Inner projections for two electrons on a sphere

Two electrons on the surface of a sphere in ℝ³ have H = −½(∇₁² + ∇₂²) + V, with V = 0.5/r along the chord r, for unit radius. For a radius of 0.5 bohr the energy is E/0.25 hartree. E is the lowest level of symmetry ³Pᵉ, whose states are functions of r times x₁y₂ − x₂y₁.

Bounds are rounded outwards (lower ones down, upper ones up). Gaps come from the printed numbers.

Write the state as f(r) times the free state with orbital momenta 1 and 1. On f, H = 2 + K + V, and means ⟨…⟩ have the weight r³(4 − r²) on [0, 2]. Here Krᵏ = ¼k(k + 6) rᵏ − k(k + 2) rᵏ⁻², so Kr = −3/r + (7/4)r and Kr² = −8 + 4r². Its levels are 0, 4, 10, … ⟨Krᵏ⟩ = 0 and ⟨r⟩ = 48/35 give ⟨r⁻¹⟩ = 4/5, ⟨r²⟩ = 2, ⟨r³⟩ = 64/21, ⟨r⁴⟩ = 24/5 and ⟨r⁵⟩ = 256/33.

Schwarz's inequality gives V ≥ |g⟩⟨g|/⟨g²/V⟩ for any g. Choosing g = (K − ε)f makes this weaker repulsion solvable: it lifts as many of K's levels above ε as the quadratic form G = ⟨fg⟩ + ⟨g²/V⟩ has negative directions. Try f = 1 + (1/6)r, with Kf = −(1/2)/r + (7/24)r and 1/V = r/0.5:
⟨f²⟩ = ⟨1 + (1/3)r + (1/36)r²⟩ = 1 + 16/35 + 1/18 = 953/630
⟨f Kf⟩ = ⟨−(1/2)/r − 1/12 + (7/24)r + (7/144)r²⟩ = −2/5 − 1/12 + 2/5 + 7/72 = 1/72
⟨rf²⟩ = ⟨r + (1/3)r² + (1/36)r³⟩ = 48/35 + 2/3 + 16/189 = 2006/945
⟨rf Kf⟩ = ⟨−1/2 − (1/12)r + (7/24)r² + (7/144)r³⟩ = −1/2 − 4/35 + 7/12 + 4/27 = 443/3780
⟨r(Kf)²⟩ = ⟨(1/4)/r − (7/24)r + (49/576)r³⟩ = 1/5 − 2/5 + 7/27 = 8/135.
So G ≈ 0.13241 − 1.9815ε + 4.2455ε², negative from 0.081 to 0.386. Hence E − 2 ≥ 0.385. This f has the exact cusp, so (K + V)f = 1/12 + (7/24)r, with mean 0.39638 and variance 0.00402. Temple's bound with the free level 4 is 0.395.

At ε = 0.395, one level must be lifted:
f = 1 + 0.15r − 0.015r²
g = −0.45/r − 0.275 + 0.20325r − 0.054075r²
⟨fg⟩ ≈ ⟨−0.45/r − 0.3425 + 0.16875r − 0.0194625r² − 0.01116r³ + 0.000811125r⁴⟩ ≈ −0.540114
⟨g²/V⟩ ≈ ⟨0.405/r + 0.495 − 0.2146r − 0.12624r² + 0.1421036r³ − 0.04396298r⁴ + 0.005848211r⁵⟩ ≈ 0.539635.
G ≈ −0.000479 < 0, so E − 2 ≥ 0.395. Bazley's projection on 1, 2, 4, 8 and 16 of K's eigenfunctions gives 0.364, 0.3871, 0.3936, 0.39511 and 0.395371.

Building f from the first n of 1, r, r², …, with Rayleigh–Ritz in the same, encloses E − 2. Gaps are relative to V's shift of this level, about 0.395.
n | lower | upper | gap | time
2 | 0.39469 | 0.39546 | 0.19% | 8 ms
3 | 0.395393 | 0.395418 | 0.0063% | 9 ms
4 | 0.39541596 | 0.39541682 | 0.00022% | 10 ms
6 | 0.3954167913 | 0.3954167926 | 3.3×10⁻⁷% | 20 ms
So 2.3954167913 ≤ E ≤ 2.3954167926.